Bottom of the lowest band, from local energies, in a monoclinic lattice with space group P2₁/c

A particle in the infinite continuum has H = −∇² + V, where

V = 0.3 C₁ − 0.4 C₂ + 0.3 C₃
C₁ = cos x
C₂ = sin x sin y
C₃ = cos y cos z

The coordinates are the phases bᵢ·r of the cell's reciprocal basis, so ∇² = ∂x² + 0.5∂x∂z + 1.25∂y² + 1.5∂z², with energies in units of ħ²b₁²/2m. Reciprocal vectors G = (h, j, l) have integer entries, and |G|² = h² + 0.5hl + 1.25j² + 1.5l². Bound the least energy E₀, which is measured from V's mean.

Bounds are rounded outwards (lower ones down, upper ones up). Percentages come from the printed numbers.

Term by term V ≥ −(0.3×1 + 0.4×1 + 0.3×1) = −1, and subdividing the cell proves V ≥ v = −0.626. To improve on E₀ ≥ −0.626, write H = (∇ + ∇S)†·(∇ + ∇S) + ε, with S real and periodic. Here ε = V + ∇²S − |∇S|² is the local energy of exp(−S). The first term is nonnegative and annihilates exp(−S), so min ε ≤ E₀ ≤ max ε (Barta).

Build S from C₁, C₂ and C₃. Each symmetrized wave C below has −∇²C = tC, so its coefficient in ∇Cᵢ·∇Cⱼ is that in CᵢCⱼ times (tᵢ + tⱼ − t)/2.

wave | t | size at most
C₁ | 1 | 1
C₂ | 2.25 | 1
C₃ | 2.75 | 1
C₄ = cos(x − z) cos y | 3.25 | 1
C₅ = cos 2x | 4 | 1
C₆ = cos(x + z) cos y | 4.25 | 1
C₇ = cos 2y | 5 | 1
C₈ = sin 2x sin y | 5.25 | 1
C₉ = cos 2z | 6 | 1
C₁₀ = sin(x − z) sin 2y | 7 | 1
C₁₁ = sin(x + z) sin 2y | 8 | 1
C₁₂ = cos 2x cos 2y | 9 | 1
C₁₃ = cos 2y cos 2z | 11 | 1

C₁² = 1/2 + (1/2) C₅, so |∇C₁|² = 1/2 − (1/2) C₅
C₁C₂ = (1/2) C₈, so ∇C₁·∇C₂ = −(1/2) C₈
C₁C₃ = (1/2) C₄ + (1/2) C₆, so ∇C₁·∇C₃ = (1/8) C₄ − (1/8) C₆
C₂² = 1/4 − (1/4) C₅ − (1/4) C₇ + (1/4) C₁₂, so |∇C₂|² = 9/16 − (1/16) C₅ + (1/16) C₇ − (9/16) C₁₂
C₂C₃ = (1/4) C₁₀ + (1/4) C₁₁, so ∇C₂·∇C₃ = −(1/4) C₁₀ − (3/8) C₁₁
C₃² = 1/4 + (1/4) C₇ + (1/4) C₉ + (1/4) C₁₃, so |∇C₃|² = 11/16 + (1/16) C₇ − (1/16) C₉ − (11/16) C₁₃

For S = s₁C₁ + s₂C₂ + s₃C₃, ε has mean −0.5 s₁² − 0.5625 s₂² − 0.6875 s₃², and its terms include C₁ times 0.3 − s₁, C₂ times −0.4 − 2.25 s₂ and C₃ times 0.3 − 2.75 s₃.

The coefficients 0.3, −8/45 and 6/55 would make ∇²S cancel V. Tuned for a term-by-term estimate, S = 0.3 C₁ − 0.18 C₂ + 0.11 C₃ gives
ε = −0.07154375 + 0.005 C₂ − 0.0025 C₃ − 0.00825 C₄ + 0.047025 C₅ + 0.00825 C₆ − 0.00278125 C₇ − 0.054 C₈ + 0.00075625 C₉ − 0.0099 C₁₀ − 0.01485 C₁₁ + 0.018225 C₁₂ + 0.00831875 C₁₃.
The waves add up to at most 0.17986 in size, so E₀ ≥ −0.2515.

Tuned for the true minimum, S = 0.22 C₁ − 0.16 C₂ + 0.11 C₃ gives
ε = −0.04691875 + 0.08 C₁ − 0.04 C₂ − 0.0025 C₃ − 0.00605 C₄ + 0.0258 C₅ + 0.00605 C₆ − 0.00235625 C₇ − 0.0352 C₈ + 0.00075625 C₉ − 0.0088 C₁₀ − 0.0132 C₁₁ + 0.0144 C₁₂ + 0.00831875 C₁₃.
At (π, π/2, 0), ε ≈ −0.1207, and subdivision proves −0.1297 ≤ ε ≤ 0.089 everywhere.

Since min ε is concave in S, it can be maximized numerically, and then proved by subdivision. The listed waves join S in order of their terms' sizes in the last ε above. The shortfall is measured from the upper end of −0.06828 ≤ E₀ ≤ −0.06827, which Ritz's method and a Schur complement give in 532 fully symmetric functions (the ground state is positive, so it has that symmetry).

waves in S | rounded coefficients of C₁, C₂, C₃ | E₀ ≥ | relative shortfall | time
C₁, C₂ and C₃ | 0.22, −0.16, 0.11 | −0.1273 | 86% | 0.1 s
+ C₅, C₈ | 0.28, −0.17, 0.10 | −0.1037 | 52% | 0.2 s
+ C₁₀, C₁₁, C₁₂ | 0.28, −0.17, 0.11 | −0.0941 | 38% | 0.2 s
+ C₄, C₆, C₇, C₉, C₁₃ | 0.28, −0.17, 0.11 | −0.0762 | 12% | 0.9 s
+ 13 more from the previous row's ε | 0.29, −0.18, 0.11 | −0.0700 | 2.5% | 4.8 s

Second-order perturbation theory gives −0.3²×(1/2)/1 − 0.4²×(1/4)/2.25 − 0.3²×(1/4)/2.75 ≈ −0.07096, which is provably too low, by about 3.9% of |E₀|.

Scale V by λ, and compare the first row's bound and relative shortfall with those of the Schur complement on the 4 functions of least t, which lowers λV among the rest to a floor proved afresh for each λ. Barta's bounds use the unrounded coefficients.

λ | E₀ at most | floor of λV | rounded coefficients in S | Barta | Schur
0.25 | −0.00442356 | −0.157 | 0.072, −0.044, 0.027 | −0.00996 (125%) | −0.00442372 (0.0036%)
1 | −0.06827 | −0.626 | 0.22, −0.16, 0.11 | −0.1273 (86%) | −0.06843 (0.23%)
4 | −0.805 | −2.51 | 0.52, −0.44, 0.34 | −1.071 (33%) | −0.885 (9.9%)
16 | −5.77 | −10.1 | 1.1, −1.1, 0.88 | −6.51 (13%) | −9.11 (58%)

Barta's bound is the higher only at λ = 16.